Deep tunnelling of CD₃ in sarcosine

The CD₃ group of sarcosine (SMILES CNCC(=O)O), with the dihedrals C–C–N–C near 75°, O(terminal)–C–C–N near 10° and O–C–O–H near 0°, turns about its C–N bond. In cm⁻¹, on 2π-periodic functions,

H = −2.75 d²/dφ² + V, V = 980(1 − cos 3φ)/2 + 3(1 − cos 6φ)/2.

V was fitted to MP2/def2-TZVP energies along a relaxed scan, and F = 2.75 comes from the reduced moment of inertia; the rounded numbers define H.

The ground state, of energy E₀, has period 2π/3. The lowest level whose state gains a phase exp(2πi/3) over that angle lies higher by δ. Bound δ without subtracting two energies. All claims are about this model, not about experiment.

Bounds on E₀, δ and the integrals M and R are rounded outwards (lower ones down, upper ones up), but the tabulated q± and ψ± to the nearest. Ratios, percentages and bounds on δ come from the printed numbers.

Put θ = 3φ, let ψ be the ground state, and write M = ∫ψ² dθ and R = ∫ψ⁻² dθ over one period. Write the other state as fψ, with f(θ + 2π) = exp(2πi/3)f(θ). Then δ = min 24.75∫ψ²|f′|²/∫ψ²|f|². Over any period f changes by √3|f|, so by Cauchy–Schwarz 3|f|² ≤ R∫ψ²|f′|², and δ ≥ 74.25/(MR). Since 4·3 < 980, V rises all the way from θ = 0 to π, and ψ falls. Now try f = 1 + (exp(2πi/3) − 1)t, with t(θ) = R⁻¹∫₀^θ ψ⁻². It has |f|² = 1 − 3t(1 − t), and ψ²t ≤ θ/R up to π, so ∫ψ²|f|² ≥ M − 3π²/R and δ ≤ 74.25/(MR − 3π²).

A rough E₀ is enough. With c = cos θ, exp(3.04c) has local energy 264.2704 − 414.76c + 225.7296c² ≥ 73.7, which is Barta's lower bound. The state cos^12(θ/2) has ⟨c⟩ = 12/13 and energy 24.75·12²/92 + 980/26 + 3·25/(13·14) ≈ 38.74 + 37.69 + 0.41. So 73.7 ≤ E₀ ≤ 76.9.

Start at the barrier top with ψ = 1, ψ′ = 0, and follow ψ″ = qψ, q = (V − E₀)/24.75, into the well. By Sturm's comparison a larger q makes ψ larger. On 8 steps of 22.5°, use q₊ = (max V − 73.7)/24.75 or q₋ = (min V − 76.9)/24.75, with values of ψ± at each step's end:

θ | V | q₋ | q₊ | ψ₋ | ψ₊
180° to 157.5° | 980.0 to 943.1 | 35.00 | 36.62 | 5.15 | 5.43
157.5° to 135° | 943.1 to 838.0 | 30.75 | 35.13 | 46.5 | 55.8
135° to 112.5° | 838.0 to 680.1 | 24.37 | 30.88 | 343 | 511
112.5° to 90° | 680.1 to 493.0 | 16.81 | 24.50 | 1890 | 3780
90° to 67.5° | 493.0 to 305.0 | 9.218 | 16.94 | 7230 | 20900
67.5° to 45° | 305.0 to 145.0 | 2.752 | 9.347 | 18300 | 80800
45° to 22.5° | 145.0 to 37.7 | −1.582 | 2.882 | 29700 | 207000
22.5° to 0° | 37.7 to 0.0 | −3.107 | −1.453 | held | 339000

The first entries are cosh(5.916π/8) and cosh(6.051π/8). ψ₋ is held constant from the step on which it would turn down, since the true ψ keeps rising. Integrating exactly, M ≤ 2∫ψ₊² ≤ 8.00×10¹⁰ and R ≤ 2∫ψ₋⁻² ≤ 0.3383, which already proves δ ≥ 2.74×10⁻⁹ cm⁻¹. The table refines the steps, and its starred rows use 76.711 ≤ E₀ ≤ 76.713, from 13 plane waves and a Schur complement.

steps | M | R | δ | upper/lower | time
8 | [1.31×10⁹, 8.00×10¹⁰] | [0.3305, 0.3383] | [2.74×10⁻⁹, 1.72×10⁻⁷] | 63 | 1 ms
20 | [4.86×10⁹, 2.63×10¹⁰] | [0.3307, 0.3329] | [8.48×10⁻⁹, 4.62×10⁻⁸] | 5.4 | 2 ms
100 | [9.32×10⁹, 1.41×10¹⁰] | [0.33101, 0.33185] | [1.58×10⁻⁸, 2.41×10⁻⁸] | 1.53 | 7 ms
500 | [1.05×10¹⁰, 1.25×10¹⁰] | [0.33109, 0.33174] | [1.79×10⁻⁸, 2.14×10⁻⁸] | 1.20 | 40 ms
2500 | [1.08×10¹⁰, 1.21×10¹⁰] | [0.33111, 0.33172] | [1.84×10⁻⁸, 2.08×10⁻⁸] | 1.13 | 200 ms
2500* | [1.092×10¹⁰, 1.107×10¹⁰] | [0.3316690, 0.3316788] | [2.022×10⁻⁸, 2.051×10⁻⁸] | 1.014 | 200 ms
20000* | [1.0989×10¹⁰, 1.1009×10¹⁰] | [0.3316730, 0.3316747] | [2.0334×10⁻⁸, 2.0372×10⁻⁸] | 1.0019 | 1.4 s

At 2500 steps the rough E₀ accounts for 89% of ln(upper/lower). In the end E₀ is known to 0.002 cm⁻¹ and δ to 3.8×10⁻¹¹, or 0.19% of itself; subtraction would need both levels to 13 digits (uncertified, it gives 2.0353×10⁻⁸). Half a tunnelling period of the CD₃ group in sarcosine is about 0.00082 s. Mathieu's deep-well formula 148.5·√(2/π)·s^(3/4)·exp(−4√s), with s = 980/24.75 ≈ 39.5960 and the term 3(1 − cos 6φ)/2 ignored, gives 2.19×10⁻⁸, or 1.08 times the lower bound.

Gaps and ratios use the printed bounds unless stated. Intermediate decimals and uncertified values are each rounded from full precision. The final bounds are the row with 20000 steps, and the worked staircase is the first row.